Bounds on the charge gap of a C₈H₆ hydrocarbon with one triangle and one pentagon in the Hubbard model

The molecule is C₈H₆, with the SMILES C=CC1=CC2=CC2=C1. Its eight carbons, numbered in that order, have one π orbital each, and the nine bonds are 1–2–…–8, 3–8 and 5–7. The Hamiltonian is H = −t Σ hᵢⱼ + U Σ nᵢ↑nᵢ↓, where hᵢⱼ = Σσ (c†ᵢσ cⱼσ + h.c.) hops along a bond. Here t = 1 and U = 4, so energies are in units of t.

E(N) is the lowest energy of this finite lattice model with N π electrons and any spin. We bound Δ = E(9) + E(7) − 2E(8), the model's ionization energy less its electron affinity.

Bounds are rounded outwards (lower ones down, upper ones up). Differences and percentages come from the printed numbers.

The Hückel levels are −2.481, −1.618, −0.689, −0.618, 0.618, 1.170, 1.618 and 2, so eight free electrons close a shell below a gap of 1.236. Atom by atom, the frontier orbitals are (0, 0, 0, 0.60, 0.37, 0, −0.37, −0.60) at −0.618 and (0.54, −0.33, −0.33, 0.27, 0.17, −0.54, 0.17, 0.27) at 0.618.

energy | N = 7 | N = 8 | N = 9 | second difference
free electrons | −10.194 | −10.812 | −10.194 | 1.236
least interaction energy | 0 | 0 | 4 | 4
best determinant found (upper bounds) | −5.237 | −3.842 | −1.032 | 1.415
Lanczos vector (upper bounds) | −6.240 | −4.931 | −2.125 | 1.497

The Lanczos vectors have spins 1/2, 0 and 1/2. To prove Δ > 0, lower bounds on E(7) and E(9) must add up to more than 2×(−4.931) = −9.862. For each N we minimize ⟨H⟩ over moments for which ⟨A†B⟩ is a positive semidefinite matrix and ⟨A†(Σnᵢ − N)⟩ = 0, averaging over the symmetry (4↔8, 5↔7), and verify the dual solution in interval arithmetic. For N = 7 and 9 every multiplet has a member with total Sᶻ = ½, so that is fixed too. Rung 0 draws A and B from 1, cᵢσ, nᵢ, nᵢ↑nᵢ↓, cᵢ↑cᵢ↓ and the spins Sᵢ, and each later rung adds a family, all together with adjoints, spin-rotated images and i ↔ j.

rung | added | most moments | seconds | E(7) ≥ | E(8) ≥ | E(9) ≥ | Δ ≥ | Δ ≤
0 | – | 246 | 0.5 | −10.195 | −10.563 | −6.188 | −6.521 | 12.761
1 | nᵢ↓cᵢ↑ on the 8 atoms | 350 | 0.6 | −7.031 | −5.776 | −2.925 | −0.094 | 3.187
2 | Sᶻᵢcⱼ↑ + S⁻ᵢcⱼ↓ on the 9 bonds | 738 | 2.4 | −6.560 | −5.233 | −2.413 | 0.889 | 2.101
3 | Sᶻᵢcₖ↑ + S⁻ᵢcₖ↓ on the 10 pairs i, k two bonds apart | 1457 | 11 | −6.446 | −5.090 | −2.342 | 1.074 | 1.815
4 | nᵢcⱼ↑ on the 9 bonds | 2215 | 35 | −6.398 | −5.079 | −2.285 | 1.179 | 1.793
5 | c†ⱼ↓cᵢ↑cᵢ↓ on the 9 bonds | 3152 | 71 | −6.348 | −5.028 | −2.233 | 1.281 | 1.691
6 | c†ᵢσ cⱼσ′ and cᵢσ cⱼσ′ on the 9 bonds | 3518 | 74 | −6.346 | −5.027 | −2.231 | 1.285 | 1.689

Rung 2 is the first to prove Δ > 0. By the last, eight electrons are favoured over both 7 and 9 for every chemical potential between −4.931 + 6.346 = 1.415 and −2.231 + 4.931 = 2.700. From rung 5 on, the interaction provably widens the free gap of 1.236. The last brackets on the three energies are 0.106, 0.096 and 0.106 wide, which makes that on Δ 0.404 wide, or 27% of the trial states' |Δ|.

Rung 4 gives these bounds when it is told less about the sector.

rung 4 with | E(7) ≥ | E(8) ≥ | E(9) ≥ | Δ ≥ | Δ ≤
no condition on Sᶻ | −6.439 | −5.079 | −2.339 | 1.084 | 1.793
only ⟨Σnᵢ⟩ = N | −6.439 | −5.079 | −2.339 | 1.084 | 1.793

These are some of the last rung's uncertified moments, with the symmetry-averaged trial states' in brackets.

moment | N = 7 | N = 8 | N = 9
⟨n₁⟩ | 0.977 (0.989) | 1.002 (1.001) | 1.062 (1.053)
⟨n₂⟩ | 0.971 (0.988) | 1.001 (1.000) | 1.072 (1.057)
⟨n₃⟩ | 0.926 (0.946) | 1.008 (1.009) | 1.165 (1.165)
⟨n₄⟩ | 0.896 (0.901) | 1.046 (1.052) | 1.159 (1.160)
⟨n₅⟩ | 0.775 (0.752) | 0.989 (0.988) | 1.124 (1.131)
⟨n₆⟩ | 0.783 (0.770) | 0.921 (0.912) | 1.136 (1.144)
Σ⟨nᵢ↑nᵢ↓⟩ | 0.556 (0.588) | 0.872 (0.906) | 1.561 (1.596)

For other values of U rung 4 gives:

U | E(7) | E(8) | E(9) | Δ ≥ | trial Δ | Δ ≤
1 | [−8.869, −8.849] | [−8.920, −8.909] | [−7.823, −7.806] | 1.126 | 1.163 | 1.185
2 | [−7.829, −7.764] | [−7.341, −7.294] | [−5.744, −5.683] | 1.015 | 1.141 | 1.235
8 | [−4.952, −4.717] | [−2.895, −2.739] | [3.147, 3.406] | 3.673 | 4.167 | 4.479
16 | [−3.905, −3.657] | [−1.486, −1.414] | [12.157, 12.437] | 11.080 | 11.608 | 11.752